Seven neutrons in the 0k17/2 shell with a quadrupole force: bounds on the ground state

Seven neutrons occupy one j = 17/2 orbit, a finite basis of 18 states. In MeV,
H = −n₀ − 0.89 n₂ − 0.65 n₄ − 0.32 n₆ + 0.04 n₈ + 0.35 n₁₀ + 0.5 n₁₂ + 0.37 n₁₄ − 0.21 n₁₆,
where n_J counts the pairs of angular momentum J = 0, 2, …, 16. The pair energies are those of a pure quadrupole–quadrupole attraction, rounded. Bound E, the lowest of the 1,117 levels with any total spin I.

Bounds are rounded outwards (lower ones down, upper ones up), and the certificate's collected terms down. Gaps and percentages come from the printed numbers.

⟨H⟩ depends only on the mean n_J ≥ 0, so minimizing it under any conditions that every state obeys bounds E from below. There are 7·6/2 = 21 pairs, so E ≥ 21·(−1) = −21. That minimum has n₀ = 21.

The square of the rank-k multipole operator (k = 1, …, 17) can't be negative. Recoupled into pairs, it is G_k = 7 + 2 Σ R_k(J) n_J ≥ 0, with R_k(J) = −18{17/2 17/2 J; 17/2 17/2 k} (a 6j symbol). With v particles unpaired (the seniority), the quasi-spin Casimir gives n₀ = (7 − v)(13 − v)/36. The levels divide into 1 with v = 1, 35 with v = 3, 289 with v = 5 and 792 with v = 7, so n₀ ≤ 2.

Of these 18 inequalities the minimum violates ten. Each step imposes the violated one that raises the bound most. Only the closest runners-up are named, and bounds come from the unrounded minima.
1. G₁₇ ≈ 7 − 2 n₀ − 1.4316 n₂ − 0.6507 n₄ − 0.1839 n₆ − 0.0311 n₈ − 0.003 n₁₀ − 0.0001 n₁₂ − 3×10⁻⁶ n₁₄ − 2×10⁻⁸ n₁₆ is −35 there. Imposing G₁₇ ≥ 0 gives E ≥ −9.15, at n₄ ≈ 10.76 and n₁₆ ≈ 10.24. In its place, G₃ (which was −35) would give −10.82, G₁ (which was −35) would give −12.80 and G₅ (which was −35) would give −16.36.
2. G₆ ≈ 7 + 2 n₀ + 0.6347 n₂ − 0.7703 n₄ − 0.4437 n₆ + 0.6201 n₈ + 0.2212 n₁₀ − 0.6705 n₁₂ + 0.518 n₁₄ − 0.7248 n₁₆ is −8.71 there. Imposing G₆ ≥ 0 gives E ≥ −8.22, at n₂ ≈ 2.31, n₄ ≈ 0.540 and n₆ ≈ 18.15. In its place, G₄ (which was −0.86) would give −8.78, G₁₆ (which was −2.5) would give −8.85 and G₃ (which was −5.0) would give −9.05.
3. G₄ = 7 + (14212 n₀ + 9229 n₂ + 763 n₄ − 5474 n₆ − 5126 n₈ + 935 n₁₀ + 5489 n₁₂ + 440 n₁₄ − 6256 n₁₆)/7106 is −3.92 there. Imposing G₄ ≥ 0 gives E ≥ −7.34, at n₄ ≈ 10.46, n₈ ≈ 6.31, n₁₄ ≈ 0.166 and n₁₆ ≈ 4.07. In its place, G₁ (which was −25) would give −7.80.
4. G₁ = 7 − (646 n₀ + 622 n₂ + 566 n₄ + 478 n₆ + 358 n₈ + 206 n₁₀ + 22 n₁₂ − 194 n₁₄ − 442 n₁₆)/323 is −12.7 there. Imposing G₁ ≥ 0 gives E ≥ −7.26, at n₂ ≈ 2.01, n₄ ≈ 6.14, n₈ ≈ 3.88, n₁₄ ≈ 0.442 and n₁₆ ≈ 8.53. In its place, G₈ (which was −2.0) would give −7.27.
5. G₃ = 7 − (9044 n₀ + 7091 n₂ + 3241 n₄ − 994 n₆ − 3766 n₈ − 3595 n₁₀ − 329 n₁₂ + 3640 n₁₄ + 1904 n₁₆)/4522 is −1.3 there. Imposing G₃ ≥ 0 gives E ≥ −6.94, at n₂ ≈ 2.62, n₄ ≈ 4.76, n₈ ≈ 4.68, n₁₀ ≈ 0.321 and n₁₆ ≈ 8.61. In its place, G₈ (which was −0.12) would give −7.26.
6. G₅ ≈ 7 − 2 n₀ − 0.983 n₂ + 0.4206 n₄ + 0.8345 n₆ + 0.0042 n₈ − 0.7209 n₁₀ − 0.0181 n₁₂ + 0.707 n₁₄ − 0.9303 n₁₆ is −1.80 there. Imposing G₅ ≥ 0 gives E ≥ −6.69, at n₀ ≈ 1.90, n₄ ≈ 3.15, n₆ ≈ 5.47, n₁₀ ≈ 1.73, n₁₂ ≈ 0.340 and n₁₆ ≈ 8.42.
7. G₉ = 7 − (222870 n₀ − 47265 n₂ − 38985 n₄ + 72885 n₆ − 66921 n₈ + 48371 n₁₀ − 43813 n₁₂ + 78416 n₁₄ + 11084 n₁₆)/111435 is −0.73 there. Imposing G₉ ≥ 0 gives E ≥ −6.69, at n₀ ≈ 1.55, n₂ ≈ 0.667, n₄ ≈ 2.68, n₆ ≈ 5.63, n₁₀ ≈ 1.70, n₁₂ ≈ 0.349 and n₁₆ ≈ 8.42.
Now all 18 hold, and G₁₇ is no longer tight. For a certificate, subtract the conditions with rounded multipliers, collect terms, and give all 21 pairs the lowest coefficient:
H ≥ H − 0.0487 G₆ − 0.42 G₄ − 0.31 G₁ − 0.549 G₃ − 0.205 G₅ − 0.00102 G₉
≥ −10.7361 + 0.1926 n₀ + 0.1925 n₂ + 0.1925 n₄ + 0.1928 n₆ + 0.1976 n₈ + 0.1934 n₁₀ + 0.1927 n₁₂ + 0.4302 n₁₄ + 0.1928 n₁₆
≥ −10.7361 + 21·0.1925 ≥ −6.70. The unrounded certificate, which isn't printed, proves the stronger −6.69.
Leaving out one group at a time, the linear program falls to −17.82 without the odd-rank G_k and to −7.78 without the even-rank G_k, and can spare seniority.

Trial states in this sector bound E from above. The one of seniority 1, with n_J ≈ 2.00, 0.63, 1.13, 1.63, 2.13, 2.63, 3.13, 3.63, 4.13, gives E ≤ −0.76. The best vector in 1,117 determinants (30 ms), with n_J ≈ 0.11, 2.29, 1.96, 2.89, 2.32, 1.88, 1.11, 2.48, 5.95, gives E ≤ −3.37. The best vector's excess of 3.33 MeV over −6.70 comes from the certificate's terms (multiplier times value in the unrounded state), led by 0.42·2.53 for G₄ (32%), 0.549·1.42 for G₃ (23%), 0.2377·2.48 for n₁₄ (18%), 0.205·2.60 for G₅ (16%) and 0.0487·3.97 for G₆ (6%).

For O of the form a†a†a† (T1) or a†a†a (T2), the three-body terms of O†O + OO† ≥ 0 cancel, which leaves 46 matrix conditions on the n_J, of size ≤ 9. Step 7 violates 31, above all T2 at rank 11/2. That one implies 25 n₀ + 21 n₂ + 13 n₄ + 18 n₆ + 32 n₈ + 12 n₁₀ + 4 n₁₂ + 94 n₁₄ − 66 n₁₆ ≥ 0, where step 7 has −345, and this cut alone gives −5.51. With all 46, a minimum (uncertified) has n_J ≈ 0.37, 1.92, 2.46, 2.84, 2.44, 1.59, 1.00, 2.27, 6.11.
conditions | E ≥ | gap | time
sum rules | −21.00 | 384% | <1 ms
linear program | −6.69 | 72% | 3 ms
+ T1 | −4.92 | 34% | 20 ms
+ T2 | −3.88 | 11% | 50 ms
Gaps to the upper bound are shares of the 4.59 MeV of binding below 1.22, the mean energy of all states. So −3.88 ≤ E ≤ −3.37 MeV, with the lower bound from the T2 row, whose own certificate isn't printed.

For neighbouring particle numbers, the two lower bounds and the upper one are:
neutrons | levels | linear program | + T1, T2 | E ≤
5 | 325 | −4.37 | −3.66 | −3.10
6 | 676 | −5.83 | −3.89 | −3.67
7 | 1,117 | −6.69 | −3.88 | −3.37
8 | 1,514 | −6.73 | −3.62 | −3.20
9 | 1,667 | −6.40 | −3.13 | −2.29
The second difference E(6) + E(8) − 2E(7) is therefore between −0.77 and 0.89 MeV. Its sign is left open.